Choosing moments to bound the energy of a C₁₂H₁₂ dication with one pentagon in the extended Hubbard model

The neutral parent is C₁₂H₁₂, with the SMILES C=CC=C1C=C(C=C)C(C=C)=C1. Its 12 carbons, numbered in that order, have one π orbital each, and the 12 bonds are 1–2–…–8, 9–10–11, 4–12, 6–9 and 9–12. The Hamiltonian is H = −t Σ hᵢⱼ + U Σ nᵢ↑nᵢ↓ + V Σ (nᵢ − 1)(nⱼ − 1), where hᵢⱼ = Σσ (c†ᵢσ cⱼσ + h.c.) hops along a bond. Here t = 1, U = 8 and V = 1 on the bonds, so energies are in units of t.

E₀ is the lowest energy of this finite lattice model with 10 π electrons. Which of 11 families of constraints raise a lower bound on it most?

Bounds are rounded outwards (lower ones down, upper ones up). Unless stated otherwise, gaps and percentages come from the printed numbers.

The Hückel levels are −2.340, −1.678, −1.356, −1.127, −0.499, −0.477, 0.147, 0.738, 1.107, 1.382, 2.008 and 2.095, so 10 free electrons close a shell below a gap of 0.022, at a total of −14.00. With the interaction, the best determinant found, which breaks spin symmetry with |n↑ − n↓| up to 0.96, gives E₀ ≤ −5.2911, and a Lanczos vector of spin 1 over 627,264 determinants gives E₀ ≤ −7.1132. Their difference, 1.8221, serves as the correlation energy.

A ground state makes the matrix ⟨A†B⟩ positive semidefinite for A, B in any list of operators, and has ⟨A†(Σnᵢ − 10)⟩ = 0, so the least ⟨H⟩ under these conditions is a lower bound. The first list has 1, cᵢσ, nᵢ, nᵢ↑nᵢ↓, cᵢ↑cᵢ↓, the spins Sᵢ and their adjoints. Averaging over spin rotations and the symmetry (5↔12, 6↔9, 7↔10, 8↔11) leaves 278 unknown moments, and the bound is −15.0676. No state has the optimal moments found. They make atom 7 empty, single and double with probabilities p₀ = 0.137, p₁ = 0.863 and p₂ = 0.000, for which Cauchy–Schwarz limits √(⟨h₆₇⟩² + ⟨h₇₈⟩²) to √(8p₁)(√p₀ + √p₂) = 0.97, yet they have √(1.064² + 1.514²) = 1.85.

At atom 4 the equations of motion are
  [c₄↑, H] = −c₃↑ − c₅↑ − c₁₂↑ + 8n₄↓c₄↑ + φc₄↑,
  [n₄↓c₄↑, H] = 8n₄↓c₄↑ + φn₄↓c₄↑ − (n₄↓c₃↑ − S⁻₄c₃↓ + c†₃↓c₄↑c₄↓) − (n₄↓c₅↑ − S⁻₄c₅↓ + c†₅↓c₄↑c₄↓) − (n₄↓c₁₂↑ − S⁻₄c₁₂↓ + c†₁₂↓c₄↑c₄↓),
where φ = (n₃ − 1) + (n₅ − 1) + (n₁₂ − 1) is the potential of the other atoms.
They suggest some of these 11 candidates, each taken together with adjoints, spin-rotated images and i ↔ j:
- Hubbard operators: nᵢ↓cᵢ↑ on the 12 atoms
- hops: Σσ c†ᵢσ cⱼσ on the 12 bonds
- singlet pairs: cᵢ↑cⱼ↓ − cᵢ↓cⱼ↑ on the 12 bonds
- spin-dressed electrons: Sᶻᵢcⱼ↑ + S⁻ᵢcⱼ↓ on the 12 bonds
- charge-dressed electrons: nᵢcⱼ↑ on the 12 bonds
- pair-dressed holes: c†ⱼ↓cᵢ↑cᵢ↓ on the 12 bonds
- spin twists: Sᵢ×Sⱼ on the 12 bonds
- spin-dressed Hubbard operators: Sᶻᵢ(nⱼ↓ − ½)cⱼ↑ + S⁻ᵢ(nⱼ↑ − ½)cⱼ↓ on the 12 bonds
- distant charge dressings: nᵢcₖ↑ on the 15 pairs i, k two bonds apart
- two-site density matrices: ρ ⪰ 0 on the 12 bonds
- three-site density matrices: ρ ⪰ 0 on the 15 connected triples

Each round tries every candidate left. The table gives the share of the remaining gap that it closes, and the best is kept. A row ends when its family is kept, and too large means over 3500 moments. We stop after six rounds. Figures for sets whose bounds aren't printed use unrounded values.

candidate | round 1 | round 2 | round 3 | round 4 | round 5 | round 6
Hubbard operators | 56% | 40%
hops | 36% | 14% | 6% | 7% | 5% | 1%
singlet pairs | 28% | 8% | 1% | 0.1% | <0.1% | 0.1%
spin-dressed electrons | 0% | 37% | 28%
charge-dressed electrons | 27% | 14% | 14% | 18% | 19%
pair-dressed holes | 35% | 16% | 9% | 8% | 8% | 7%
spin twists | 0% | 2% | 0% | 0% | 0% | 0%
spin-dressed Hubbard operators | 0% | 7% | 17% | 22%
distant charge dressings | 4% | 0.1% | 5% | 11% | 10% | too large
two-site density matrices | 50% | 0% | 0% | 0% | 0% | 0%
three-site density matrices | 77%

round | added | moments | largest block | seconds for the kept set | E₀ ≥ | gap/correlation energy
1 | three-site density matrices | 913 | 16 | 1.4 | −8.9154 | 99%
2 | Hubbard operators | 974 | 16 | 1.8 | −8.1915 | 59%
3 | spin-dressed electrons | 1265 | 31 | 2.7 | −7.8917 | 43%
4 | spin-dressed Hubbard operators | 1764 | 46 | 6.0 | −7.7241 | 34%
5 | charge-dressed electrons | 2471 | 61 | 14 | −7.6064 | 27%
6 | pair-dressed holes | 3386 | 76 | 30 | −7.5709 | 25%

The spin-dressed electrons work together with the three-site density matrices: they raise the bound by under 0.001 in round 1, but by 0.663 in round 2. Once the three-site density matrices are in, the gain from Hubbard operators falls from 4.427 to 0.7239. Leaving one family out of the final set multiplies its gap by 1.38 (three-site density matrices), 1.64 (Hubbard operators), 1.60 (spin-dressed electrons), 1.21 (spin-dressed Hubbard operators), 1.22 (charge-dressed electrons) and 1.08 (pair-dressed holes).

Here are some uncertified moments of the optima found, beside the symmetry-averaged trial state's.

moment | round 1 | round 2 | round 6 | trial state
⟨n₁⟩ | 0.855 | 0.880 | 0.867 | 0.869
⟨n₂⟩ | 0.829 | 0.830 | 0.839 | 0.837
⟨n₃⟩ | 0.792 | 0.777 | 0.769 | 0.732
⟨n₄⟩ | 0.850 | 0.799 | 0.812 | 0.822
⟨n₅⟩ | 0.824 | 0.813 | 0.814 | 0.817
⟨n₁↑n₁↓⟩ | 0.019 | 0.018 | 0.018 | 0.018
⟨n₂↑n₂↓⟩ | 0.042 | 0.040 | 0.041 | 0.042
⟨n₃↑n₃↓⟩ | 0.039 | 0.034 | 0.028 | 0.025
⟨n₄↑n₄↓⟩ | 0.062 | 0.050 | 0.049 | 0.053
⟨n₅↑n₅↓⟩ | 0.030 | 0.023 | 0.023 | 0.022
⟨h₁₂⟩ | 0.970 | 0.926 | 0.943 | 0.987
⟨h₂₃⟩ | 0.962 | 0.918 | 0.863 | 0.838
⟨h₃₄⟩ | 1.118 | 1.002 | 0.910 | 0.889
⟨h₄₅⟩ | 0.932 | 0.817 | 0.765 | 0.744
⟨h₅₆⟩ | 0.970 | 0.882 | 0.799 | 0.701
⟨S₁·S₂⟩ | −0.387 | −0.388 | −0.403 | −0.442
⟨S₂·S₃⟩ | −0.264 | −0.238 | −0.218 | −0.178
⟨S₃·S₄⟩ | −0.338 | −0.260 | −0.215 | −0.206
⟨S₄·S₅⟩ | −0.252 | −0.164 | −0.184 | −0.175

The mean occupations per one-electron orbital, each rounded on its own, are:

level | round 1 | round 2 | round 6 | trial state
−2.340 | 1.982 | 1.855 | 1.756 | 1.702
−1.678 | 1.874 | 1.753 | 1.675 | 1.658
−1.356 | 1.904 | 1.640 | 1.606 | 1.571
−1.127 | 1.909 | 1.470 | 1.540 | 1.533
−0.499 | 0.792 | 1.104 | 0.966 | 0.921
−0.477 | 0.544 | 0.921 | 0.905 | 0.970
0.147 | 0.050 | 0.354 | 0.342 | 0.332
0.738 | 0.161 | 0.138 | 0.338 | 0.349
1.107 | 0.326 | 0.250 | 0.296 | 0.311
1.382 | 0.066 | 0.141 | 0.259 | 0.278
2.008 | 0.187 | 0.215 | 0.159 | 0.193
2.095 | 0.205 | 0.161 | 0.160 | 0.181

With the multipliers checked in interval arithmetic, the families kept give −7.5709 ≤ E₀ ≤ −7.1132. For other values of V, here is the bracket with the first list and Hubbard operators, and the share of it that one more family closes.

V | 0 | 2 | 4 | 8
E₀ ≤ | −6.790 | −7.671 | −11.620 | −41.819
E₀ ≥ | −8.981 | −12.600 | −19.239 | −51.472
hops | 0% | 27% | 43% | 25%
singlet pairs | 0% | 1% | 0.1% | 5%
spin-dressed electrons | 59% | 18% | 4% | 3%
charge-dressed electrons | 34% | 56% | 61% | 71%
pair-dressed holes | 7% | 3% | 1% | 2%
spin twists | 0% | 0% | 0% | 0%
spin-dressed Hubbard operators | 27% | 6% | 1% | 2%
distant charge dressings | 7% | 33% | 54% | 47%
two-site density matrices | 39% | 50% | 27% | 42%
three-site density matrices | 61% | 69% | 61% | 91%